Carrying a lower bound's operators from one molecule to another: the π and unpaired electrons of Al₃ as a flat ring with equal angles and spacing 3.80 Å

Al₃, as a flat ring with equal angles and spacing 3.80 Å. We keep 3 electrons in 4 localized ROHF/cc-pVDZ orbitals of the doublet, and freeze the other 36. Filled in the mean field: 1 = π(Al1–Al2–Al3). Half filled: 2 = σ(Al1–Al2–Al3). Empty: 3 = p(Al1) − p(Al2) − p(Al3), 4 = π*(Al2–Al3).

Let a_p and b_p remove an up and a down electron from orbital p, and E_pq = a_p†a_q + b_p†b_q. Then H = Σ h_pq E_pq + ½ Σ (pq|rs) (E_pq E_rs − δ_qr E_ps) is defined by these rounded integrals, with h_pq = h_qp and (pq|rs) = (qp|rs) = (rs|pq). Any others are set to zero. That can drop small repulsion integrals, apart from their mean field, which we add to h. With that and the rounding, this H is only a model of the active space. Energies are in millihartree.
h11 = −511, h22 = −554, h33 = −459, h44 = −459
(11|11) = 181, (11|22) = 180, (11|33) = 182, (11|44) = 182, (22|22) = 207, (22|33) = 183, (22|44) = 183, (33|33) = 224, (33|44) = 159, (44|44) = 224
(12|12) = 8, (13|13) = 50, (14|14) = 50, (23|23) = 6, (24|24) = 6, (34|34) = 33
(33|13) = 40, (44|13) = −40
(14|34) = −40

E₀ is the lowest energy of this finite-basis H for 3 electrons with total spin 1/2. ⟨H⟩ is linear in the moments γ_pq = ⟨E_pq⟩ and Γ(pq|rs) = ⟨E_pq E_rs⟩ − δ_qr γ_ps, the spin-free one- and two-electron reduced density matrices (RDMs). As H is real, we can take the state to be real, with γ_pq = γ_qp and Γ(pq|rs) = Γ(rs|pq) = Γ(qp|sr). Minimizing ⟨H⟩ over all values of the moments that meet a chosen set of necessary conditions is a semidefinite program, and gives a lower bound (the variational 2-RDM method, or bootstrap).

Our operators are the excitations E_pq, the triplet excitations M_pq = √6 b_p†a_q, the singlet pairs S_pq = b_q a_p + b_p a_q, the triplet pairs T_pq = √6 a_q a_p, the hole pairs S† and T†, and c_p = √2 a_p and c†. The square roots only clear fractions. Averaging a state over all directions of its spin leaves γ and Γ unchanged, so we always do so, for trial states too. Then γ and Γ determine the averages of our operators' products. Normal ordering gives
⟨M_pq†M_rs⟩ = 3δ_pr γ_qs − Γ(qp|rs) − 2Γ(qs|rp)
⟨S_pq†S_rs⟩ = Γ(pr|qs) + Γ(ps|qr)
For holes, add 2δ_pq w_rs + 2δ_rs w_pq − δ_ps w_rq − δ_rq w_ps to each Γ(pq|rs), where w = δ − γ.

The N-representability conditions that we impose are:
- Sum rules, two for the number of electrons and one for the total spin: Σ γ_pp = 3, Σ_r Γ(pq|rr) = 2γ_pq and Σ Γ(pq|qp) = 0.
- Box bounds: 0 ≤ γ_pp ≤ 2, 0 ≤ Γ(pp|qq) ≤ 4, and any other γ is within ±1 and Γ within ±2.
- ⟨A†A⟩ ≥ 0 for each single operator A above.
- The square O†O has ⟨O†O⟩ ≥ 0 for every real combination O of the operators in a chosen basis, so that their moment matrix ⟨A†B⟩ is positive semidefinite. It has a block for each type of operator, and the constant 1 counts as type E. Complete blocks give the P (S, T), Q (S†, T†) and G (E, M) conditions.

This H is small enough to diagonalize, so we do that first. To make a trial state, we take the main kets of the exact lowest state, and optimize and round their amplitudes. This trial state, which we don't normalize, gives an upper bound. In its kets, pq creates the singlet pair a_p†b_q† + a_q†b_p†, pp creates a_p†b_p†, and a lone p creates a_p†.
ψ = 20|11 2⟩ − 5|33 2⟩ − 5|44 2⟩
Its energy is U ≈ −1066.556. The orbitals hold 1.78, 1.00, 0.11 and 0.11 electrons. By the gap we mean U minus the lower bound, and by a gain or loss a rise or fall of the lower bound. We also solve with complete blocks beforehand, and use that bound and E₀ to judge our progress and decide when to stop.

We start with these operators in the basis:
Complete blocks: E, M
The bound is then −1098.7.

At each step we look for single operators or small groups that would rule out the current minimizer, and shortlist them, mainly by cheap estimates that use ψ. We try each candidate by solving again, and keep the one that raises the bound most per operator. Those that we show or work through are picked afterwards: the winner, and a sample that favours large gains and violations. Choices are made before rounding, and ties or very near ties are broken arbitrarily. Gains, losses and computed bounds follow from the rounded gaps, so a very small gain or loss shows as zero. Moments, matrix entries, weights and other diagnostics are each rounded from unrounded values, so they can disagree in the last digits, or show as zero when small. Numbers are computed in floating point unless they are called proved. Proved bounds are rounded outwards, and the windows between them come from the printed numbers, as do percentages. By the minimizer we mean the optimal moments, taken near their analytic centre if they aren't unique.

The dual solution is a certificate: it writes ⟨H⟩ as the bound plus nonnegative terms, such as weighted squares. A term's slack is its value in ψ, so the slacks add up to the gap and show where the bound, or ψ, falls short. In a tight certificate, an operator's square can therefore have a large weight only if the operator nearly annihilates ψ. A certificate's split into squares isn't unique, so squares that we quote in different places can come from different splits. If a square averages to −v at the minimizer, forcing it up to zero should raise the bound by about kv²/2, where k is its stiffness. A new operator often gains more than that, since it allows other squares too. One extra solve gives the stiffness of every square: 1/k = gᵀ(∇²Φ)⁻¹g, where g is the gradient of that average with respect to the independent moments, and Φ = −μ Σ log det is the interior-point solver's barrier, summed over the blocks and scalar inequalities, at the central path's point with μ = gap/200. These estimates can be a poor guide, so we leave them out at steps where box bounds account for much of the gap.

Step 1. The gap is 32.1. We try 20 candidates, and show 10.
(a) The minimizer has Γ(12|12) = −0.52 (0.00 in ψ; coefficient 8 in ⟨H⟩, counting every term with this moment), Γ(24|24) = −0.37 (0.00 in ψ; coefficient 6 in ⟨H⟩), Γ(23|23) = −0.35 (0.00 in ψ; coefficient 6 in ⟨H⟩), Γ(11|11) = 1.18, Γ(13|13) = −0.54, Γ(14|14) = −0.55, Γ(22|22) = 0.05, Γ(33|33) = 0.08, Γ(34|34) = −0.21 and Γ(44|44) = 0.12. For O = S22 + 0.9 S33 + 0.9 S44 + 0.7 S11,
⟨O†O⟩ = 2Γ(22|22) + 1.62Γ(33|33) + 1.62Γ(44|44) + 0.98Γ(11|11) + 3.6Γ(23|23) + 3.6Γ(24|24) + 2.8Γ(12|12) + 3.24Γ(34|34) + 2.52Γ(13|13) + 2.52Γ(14|14) = 1.58 (diagonal) − 7.48 (cross terms) = −5.90, against 0.22 in ψ.
Adding S11, S22, S33 and S44 would give the enlarged matrix the lowest eigenvalue −1.9, whose eigenvector's square has stiffness 10, which suggests a gain of 18. They gain 9.3.
(b) For O = S22 + S33,
⟨O†O⟩ = 2Γ(22|22) + 2Γ(33|33) + 4Γ(23|23) = 0.10 + 0.16 − 1.40 = −1.14, against 0.22 in ψ.
Adding S22 and S33 would give eigenvalue −0.56 and stiffness 13, so we expect 2.0. They gain 1.4.
Gains from other candidates: S11 and S22 → 0.4; S11, S22 and S44 → 4.6; S11 and S33 → 0.7; S13 and S33 → 0.5; S13 and S44 → 0.0; S22 and S44 → 1.1; S11†, S22†, S33† and S44† → 7.4; S11†, S22† and S44† → 4.7.
We keep S11, S22, S33 and S44. The new certificate has S11 in the square of S33 + S44 + 0.91 S11 + 0.52 S22, with weight 2.9, and its cross terms with S11 supply 11 of the coefficient 50 of Γ(14|14) in ⟨H⟩.

Step 2. The gap is 22.84. We try 5 candidates, and show 3.
(a) The minimizer has Γ(12|12) = −0.66 (0.00 in ψ; coefficient 8 in ⟨H⟩), γ22 = 1.28 (1.00 in ψ), γ11 = 1.10, Γ(11|11) = 1.09 and Γ(22|22) = 0.56. For O = S22† + 0.5 S11†,
⟨O†O⟩ = [4 − 4γ22 + 2Γ(22|22)] + 0.25[4 − 4γ11 + 2Γ(11|11)] + 2Γ(12|12) = 0.00 + 0.45 − 1.32 = −0.87, against 0.11 in ψ.
Adding S11† and S22† would give eigenvalue −0.70 and stiffness 6.6, so we expect 1.6. They gain 1.24.
(b) The minimizer has Γ(14|34) = 0.17 (0.00 in ψ; coefficient −80 in ⟨H⟩), Γ(13|33) = −0.17 (0.00 in ψ; coefficient 80 in ⟨H⟩), Γ(11|33) = 0.03, Γ(13|31) = 0.03, Γ(33|33) = 0.11, Γ(34|34) = 0.11 and Γ(44|44) = 0.11. For O = S13 + 0.7 S33 − 0.7 S44,
⟨O†O⟩ = [Γ(11|33) + Γ(13|31)] + 0.98Γ(33|33) + 0.98Γ(44|44) + 2.8Γ(13|33) − 2.8Γ(14|34) − 1.96Γ(34|34) = 0.06 + 0.11 + 0.11 − 0.48 − 0.48 − 0.22 = −0.90, against 0 in ψ.
Adding S13 would give eigenvalue −0.43 and stiffness 52, so we expect 4.8. It gains 9.73.
Gains from other candidates: S22† and S33† → 0.09.
We keep S13. Since S13 takes an electron from the nearly empty orbital 3, it nearly annihilates ψ, and its square averages to about 0 there. The new certificate has S13 in the square of S13 + 0.42 S33 − 0.27 S44 + 0.03 S11 + …, with weight 34, and its cross terms with S13 supply 58 of the coefficient 80 of Γ(13|33) in ⟨H⟩.

Step 3. The gap is 13.11. We try 6 candidates, and show 5.
Terms with most slack, taking at most one from each block: the square of E14 − 0.75 E34 − 0.42 E43 + 0.41 E41 with weight 28 has 5.6; the square of S44 + 0.81 S33 + 0.64 S11 + 0.16 S22 + … with weight 10 has 1.3.
add | lowest eigenvector of the enlarged matrix | eigenvalue −v | eigenvector's square in ψ | k | kv²/2 | gain
S12, S23 | S23 + 0.1 S12 | −0.0089 | 0.067 | 14 | <0.01 | 0.00
S14, S34 | 0.7 S14 − 0.7 S34 | −0.29 | 0 | 220 | 9.3 | 9.45
S11†, S22† | 0.8 S22† + 0.6 S11† | −0.067 | 0.17 | 3.8 | 0.01 | 0.03
S11†, S22†, S33† | 0.8 S22† + 0.6 S11† + 0.1 S33† | −0.10 | 0.11 | 4.5 | 0.02 | 0.06
S11†, S22†, S44† | 0.8 S22† + 0.7 S11† + 0.1 S44† | −0.093 | 0.11 | 4.0 | 0.02 | 0.04
We keep S14 and S34. Since S14 takes an electron from the nearly empty π*(Al2–Al3), it nearly annihilates ψ, and its square averages to about 0 there. The new certificate has S14 in the square of S14 − 0.76 S34, with weight 41, and its cross terms with S14 supply −63 of the coefficient −80 of Γ(14|43) in ⟨H⟩.

With 7 operators added, the gap is 3.66. We stop here, and accept this gap against the 3.23 that complete blocks would leave. We try removing each operator in turn, and drop 17 that add little. We keep these, with a gap of 3.75:
Block E: E12, E13, E14, E21, E31, E41
Block M: all but M11, M22, M23, M24, M32 and M42
Block S: all but S12, S23 and S24

The sum-of-squares certificate for the conditions that we chose, rounded to rational numbers and verified in exact arithmetic, proves E₀ ≥ −1070.31. These are some of its main squares:
weight | operator | slack
42 | S13 + 0.39 S33 − 0.39 S44 | <0.0001
18 | S33 + S44 + 0.54 S11 + 0.08 S22 | 0.12
3.8 | M14 + 0.82 M43 + 0.8 M34 − 0.23 M41 | 0.01
3.6 | M13 − 0.86 M33 + 0.84 M44 − 0.24 M31 | 0.004
To see why S33 and S11 go together, note that S33|33 2⟩ = S11|11 2⟩. These kets have amplitudes −5 and 20 in ψ, so they cancel in S33 + 0.25 S11. Its square averages to 0 in ψ, against 0.22 for S33 alone.
Note that M14|44 2⟩ = −M41|11 2⟩. These kets have amplitudes −5 and 20 in ψ, so they cancel in M14 − 0.25 M41. Its square averages to 0 in ψ, against 0.33 for M14 alone.
Note that M13|33 2⟩ = −M31|11 2⟩. These kets have amplitudes −5 and 20 in ψ, so they cancel in M13 − 0.25 M31. Its square averages to 0 in ψ, against 0.33 for M13 alone.

With the trial state, we have proved −1070.31 ≤ E₀ ≤ −1066.55, a window of 3.76. Our earlier diagonalization gave E₀ ≈ −1066.63, so the lower bound is off by 3.68 and the upper by 0.08.

The next molecule: C₃H₅N⁺, the radical cation of propionitrile (SMILES CCC#N, with its heavy atoms numbered from the left), with its C1–C2 bond stretched from 1.49 to 3.20 Å. Bond lengths in Å: C3–N 1.14. We keep 3 electrons in 4 localized ROHF/6-31G orbitals of the doublet, and freeze the other 26. Filled in the mean field: 1 = π(C3–N). Half filled: 2 = σ(C1–C2). Empty: 3 = π*(C3–N), 4 = p(C1). We choose molecules whose active orbitals, when localized, have the same pattern of σ and π bonds, if any. We number each one's orbitals to match the last as well as we can, by their integrals and mean-field density, and carry each operator over by those numbers. H now has these integrals:
h11 = −1391, h22 = −1110, h33 = −945, h44 = −761, h12 = −5, h13 = −35, h14 = 4, h23 = −46, h24 = −83, h34 = −25
(11|11) = 492, (11|22) = 263, (11|33) = 511, (11|44) = 151, (22|22) = 452, (22|33) = 270, (22|44) = 278, (33|33) = 554, (33|44) = 152, (44|44) = 546
(12|12) = 37, (13|13) = 144, (14|14) = 5, (23|23) = 32, (24|24) = 74, (34|34) = 5
(11|12) = −53, (11|14) = −19, (11|23) = 40, (11|24) = 49, (11|34) = 12, (22|12) = 58, (22|13) = 20, (22|14) = 23, (22|23) = −54, (22|24) = 81, (22|34) = −22, (33|12) = −58, (33|13) = −13, (33|14) = −20, (33|23) = 47, (33|24) = 52, (33|34) = 14, (44|12) = 25, (44|13) = 12, (44|14) = 9, (44|23) = −23, (44|24) = −94, (44|34) = −6
(12|13) = 33, (12|14) = 14, (12|23) = −31, (12|24) = 16, (12|34) = −12, (13|14) = 12, (13|23) = −38, (13|24) = 4, (13|34) = −14, (14|23) = −11, (14|24) = 7, (14|34) = −4, (23|24) = −15, (23|34) = 12, (24|34) = −8

As before, we first diagonalize H, solve with complete blocks, and make a trial state:
ψ = 100|11 2⟩ − 15|33 2⟩ + 8|12 3⟩ + 5|22 3⟩ − 4|22 1⟩ − 4|33 1⟩ + 3|13 2⟩ + 3|24 1⟩ + 2|22 4⟩ − 2|34 2⟩ + 2|44 1⟩ + |14 3⟩
Its energy is U ≈ −2941.907, and its correlation energy, counted from its first ket, is 31. The orbitals hold 1.93, 1.00, 0.06 and 0.00 electrons, each rounded separately.

With the same 23 operators, the bound is −5529 and the gap is 2587. This is what removing some of them would lose, for the last H and for this one:
operator | loss before | loss now
E21 | 1.11 | 3
M14 | 0.95 | 24
M33 | 0.82 | 227
M34 | 1.03 | 23
M41 | 0.76 | 4
M43 | 0.88 | 8
S34 | 65.1 | 68

Step 1. The gap is 2587. We try 27 candidates, and show 8.
Terms with most slack: 292(2 − Γ(24|44)) has 584; 140(2 + Γ(23|33)) has 282; 111(2 + Γ(12|22)) has 227.
(a) The minimizer has Γ(24|44) = 2 (0.00 in ψ; coefficient −188 in ⟨H⟩), Γ(22|44) = 0, Γ(24|42) = 0 and Γ(44|44) = 0.00. For O = S24 − S44,
⟨O†O⟩ = [Γ(22|44) + Γ(24|42)] + 2Γ(44|44) − 4Γ(24|44) = 0.00 + 0.00 − 8.00 = −8.00, against less than 0.01 in ψ.
Adding S24 would constrain Γ(24|44), Γ(22|24), Γ(12|44), Γ(23|43) and 2 more, whose box-bound terms have slack 584 + 116 + 76 + 48 + 58 = 882. It gains 869.
(b) The minimizer has Γ(12|22) = −2 (0.04 in ψ; coefficient 116 in ⟨H⟩) and Γ(12|24) = −2 (−0.03 in ψ; coefficient 32 in ⟨H⟩). For A = M22, B = M12 and C = M14,
⟨A†A⟩ = 3γ22 − 3Γ(22|22) = 1.94
⟨A†B⟩ = −3Γ(12|22) = 6, ⟨B†B⟩ = 3γ22 − 2Γ(11|22) − Γ(12|21) = 0.26
⟨A†C⟩ = −2Γ(12|24) − Γ(14|22) = 6, ⟨B†C⟩ = 3γ24 − 2Γ(11|24) − Γ(12|41) = 0.03, ⟨C†C⟩ = 3γ44 − 2Γ(11|44) − Γ(14|41) = 0.02
So O = A − 0.8B − 0.8C has ⟨O†O⟩ = −17, against 3.1 in ψ.
Adding M22 would constrain Γ(12|22), Γ(12|23), Γ(12|24), Γ(23|42) and Γ(14|22), whose box-bound terms have slack 227 + 115 + 63 + 60 + 6 = 471. It gains 497.
Gains from other candidates: E11 → 114; E22 → 210; E32 → 311; M23 → 730; M24 → 716; M42 → 530.
We keep S24, which takes a singlet pair from σ(C1–C2) and p(C1).

In tables, O combines the new operators, and perhaps some already in the basis, so that its square has a negative average at the minimizer.

Step 2. The gap is 1718. We try 25 candidates, and show 8.
Terms with most slack: 124(2 + Γ(23|33)) has 249; 111(2 + Γ(12|22)) has 227; 111(2 − Γ(11|12)) has 218.
The off-diagonal moments that lower the minimizer's energy most, relative to ψ, are Γ(12|22) = −2 (0.04 in ψ; coefficient 116 in ⟨H⟩), Γ(12|33) = 2 (0.02 in ψ; coefficient −116 in ⟨H⟩) and Γ(22|23) = 2 (0.01 in ψ; coefficient −108 in ⟨H⟩).
add | O | ⟨O†O⟩ | in ψ | gain
E32, E33 | E33 − 0.9 E12 + 0.9 E32 | −11 | 0.7 | 596
E32, E42 | E13 − 0.9 E32 + 0.9 E42 | −9.1 | 1.6 | 460
E33 | E12 − E33 | −3.8 | 0.12 | 164
M11 | M11 + 0.8 M21 | −6.8 | 1.7 | 251
M22 | M22 − 0.7 M14 − 0.7 M21 | −15 | 4.3 | 538
M23 | M23 − M33 | −12 | 0.2 | 660
M42 | M42 − 0.8 M12 − 0.8 M14 | −17 | 2.8 | 260
S23 | S23 + S33 | −8.0 | 0.17 | 751
We keep S23, which takes a singlet pair from σ(C1–C2) and π*(C3–N). The new certificate has S23 in the square of S13 − 0.97 S23 − 0.37 S33 + 0.23 S22 + …, with weight 86, and its cross terms with S23 supply −78 of the coefficient −108 of Γ(22|23) in ⟨H⟩.

Steps 3 to 9, showing only what we keep:
step | gap | add | O | ⟨O†O⟩ | in ψ | gain
3 | 967 | S12 | S12 − 0.7 S33 + 0.7 S44 | −11 | 0.9 | 727
4 | 239.7 | E32 | E14 − 0.8 E32 | −2.3 | 0.60 | 81.9
5 | 157.8 | E11, E22 | E12 + 0.8 E22 − 0.7 E11 | −1.3 | 0.36 | 84.2
6 | 73.6 | E24 | E13 + 0.9 E24 | −1.0 | 0.06 | 43.3
7 | 30.3 | E44 | E12 + E44 + 0.4 E21 − 0.4 E32 | −0.45 | 0.25 | 8.1
8 | 22.17 | E23 | E23 + 0.7 E13 − 0.6 E12 − 0.3 E21 | −0.094 | 0.083 | 7.30
9 | 14.87 | M22 | M14 − 0.7 M13 − 0.2 M22 | −0.087 | 0.082 | 3.22

With 10 operators added, the gap is 11.65. We stop here to keep the program small. We try removing each operator in turn, and drop M43 and M44, which add little. The gap is then 11.73.

The sum-of-squares certificate for the conditions that we chose, rounded to rational numbers and verified in exact arithmetic, proves E₀ ≥ −2953.64. These are some of its main squares:
weight | operator | slack
84 | S33 + 0.26 S23 − 0.21 S14 + 0.2 S11 + … | 0.8
71 | E12 + 0.81 E22 − 0.61 E23 + 0.52 E13 + … | 4.4
52 | M13 + 0.38 M33 − 0.21 M14 − 0.14 M31 + … | 0.8
50 | E13 + 0.64 E23 − 0.29 E22 − 0.2 E44 + … | 0.5
Note that S33|33 2⟩ = S11|11 2⟩. These kets have amplitudes −15 and 100 in ψ, so they cancel in S33 + 0.15 S11. Its square averages to 0.0061 in ψ, against 0.093 for S33 alone.

With the trial state, we have proved −2953.64 ≤ E₀ ≤ −2941.90, a window of 11.74, or 38% of ψ's correlation energy. Our earlier diagonalization gave E₀ ≈ −2942.40, so the lower bound is off by 11.24 and the upper by 0.50.

Here is a summary, with the gap that each H has if we give it the final basis, or complete blocks:
molecule | gap at first | added | dropped | kept | gap then | with the final basis | with complete blocks
1 | 32.1 | 7 | 17 | 23 | 3.75 | 4.92 | 3.23
2 | 2587 | 10 | 2 | 31 | 11.73 | 11.73 | 1.986